Casimir inequalities for a spin-(½, ½, 3/2, ½) Heisenberg strip with four sites, one square and three hexagons per cell

Each cell n ∈ ℤ has spins aₙ, bₙ, cₙ and dₙ of lengths ½, ½, 3/2 and ½ (ħ = 1), and

H = Σₙ [aₙ·bₙ + aₙ·aₙ₊₁ + bₙ·bₙ₊₁ + bₙ·dₙ + cₙ·aₙ₊₁ + dₙ·cₙ₊₁].

Bound the ground-state energy per cell, e, in exact rationals by adding angular momenta.

Bounds and percentage ranges are rounded outwards (lower ends down, upper ends up), but a fraction's decimal after ≈ is rounded to the nearest. The gap and percentages come from the printed bounds.

Averaged over n, let x = ⟨aₙ·bₙ⟩, y = ⟨aₙ·aₙ₊₁⟩, z = ⟨bₙ·bₙ₊₁⟩, u = ⟨bₙ·dₙ⟩, v = ⟨cₙ·aₙ₊₁⟩ and w = ⟨dₙ·cₙ₊₁⟩, so that e = x + y + z + u + v + w. A block here is two groups of spins, with one coupling inside each and one between them. The pairs in a group of total length A add up to [A(A + 1) − Σs(s + 1)]/2, and groups of lengths A ≥ B have a scalar product in [−B(A + 1), AB]. A block's lowest level is a linear inequality on the means, and a linear program combines these.

Single bonds give x ≥ −3/4, y ≥ −3/4, z ≥ −3/4, u ≥ −3/4, v ≥ −5/4 and w ≥ −5/4, so e ≥ −3/4 − 3/4 − 3/4 − 3/4 − 5/4 − 5/4 = −11/2 = −5.5.

Blocks of three spins:
- a₂·(c₁ + b₂) ≥ −½×(2 + 1), so x + v ≥ −3/2 (the last optimum had −2).
- a₂·(a₁ + a₃) ≥ −½×(1 + 1), so y ≥ −1/2 (was −3/4).
- b₂·(b₁ + b₃) ≥ −½×(1 + 1), so z ≥ −1/2 (was −3/4).
- d₁·(b₁ + c₂) ≥ −½×(2 + 1), so u + w ≥ −3/2 (was −2).
Then e = (x + v) + y + z + (u + w) ≥ −3/2 − 1/2 − 1/2 − 3/2 = −4. An optimal point is x = −1/2, y = −1/2, z = −1/2, u = −1/4, v = −1, w = −5/4.

Blocks of four spins:
- a₂·(a₁ + c₁ + b₂) ≥ −½×(5/2 + 1), so x + y + v ≥ −7/4 (was −2).
Then e = (x + y + v) + z + (u + w) ≥ −7/4 − 1/2 − 3/2 = −15/4 = −3.75. An optimal point is x = −1/4, y = −1/4, z = −1/2, u = −1/4, v = −5/4, w = −5/4. Such blocks of five or six gain nothing in x, y, z, u, v and w alone.

All two-group blocks of up to six among nine consecutive spins (ordered a₁, b₁, c₁, d₁, a₂, …), with 32 unknowns, stay at −15/4.

From above, take products of blocks in which two groups at full length are coupled to their least total spin. The projection theorem gives the moments, and a bond between blocks has their product. Periods of 1 and 2 cells were searched.
- Single spins, repeated every two cells: point a₁, c₁, d₁, b₂ up and b₁, a₂, c₂, d₂ down. Then x = −1/4, y = −1/4, z = −1/4, u = −1/4, v = −3/4 and w = −3/4, so e ≤ −5/2 = −2.5.
- Pairs, repeated every two cells: couple c₂ with d₁ to total spin 1, pointing down, so that ⟨d₁·c₂⟩ = −5/4, ⟨cᶻ₂⟩ = −5/4 and ⟨dᶻ₁⟩ = 1/4; likewise c₃ with d₂, pointing up; point a₁, b₂ up and b₁, a₂ down. Then x = −1/4, y = −1/4, z = −1/4, u = −1/8, v = −5/8 and w = −5/4, so e ≤ −11/4 = −2.75.
- Up to five spins, repeated every two cells: couple c₂ with d₁ + a₃ (spin 1) to total spin ½, pointing up, so that, for example, ⟨d₁·c₂⟩ = −5/4, ⟨cᶻ₂⟩ = 5/6 and ⟨dᶻ₁⟩ = −1/6; likewise c₃ with d₂ + a₄, pointing down; point b₁ up and b₂ down. Then x = −1/12, y = −1/36, z = −1/4, u = −1/12, v = −5/4 and w = −5/4, so e ≤ −53/18 ≈ −2.9444.

Numerically, locally translation-invariant density matrices on 9 spins certify e ≥ −3.539 (0.4 s for the best cluster tried), and a matrix-product state of bond dimension 32 certifies e ≤ −3.400 (1 s). The gap between the rational bounds −15/4 and −53/18 is 0.806, about 24% of |e| ≈ 3.400. By the numerical bounds, the rational lower bound's own error is 26 to 44% of that gap.

The matrix-product state has x = −0.273, y = −0.224, z = −0.358, u = −0.265, v = −1.099 and w = −1.181 (uncertified). Its excess over −15/4, which includes its own error, is the sum of each inequality's slack times its multiplier:

inequality | slack | multiplier | product
x + y + v ≥ −7/4 | 0.154 | 1 | 0.154
z ≥ −1/2 | 0.142 | 1 | 0.142
u + w ≥ −3/2 | 0.054 | 1 | 0.054

These products, from the rounded means, add up to 0.350.

With coupling J on the w bonds, e = x + y + z + u + v + Jw. Other blocks then matter too:
- b₁·(d₁ + b₂) ≥ −½×(1 + 1), so z + u ≥ −1.
- b₂·(b₁ + d₂ + b₃) ≥ −½×(3/2 + 1), so 2z + u ≥ −5/4.

J | optimal x, y, z, u, v, w | e ≥
0 to 1/2 | −1/4, −1/4, −1/4, −3/4, −5/4, −3/4 | −11/4 − (3/4)J
1/2 to 4 | −1/4, −1/4, −1/2, −1/4, −5/4, −5/4 | −5/2 − (5/4)J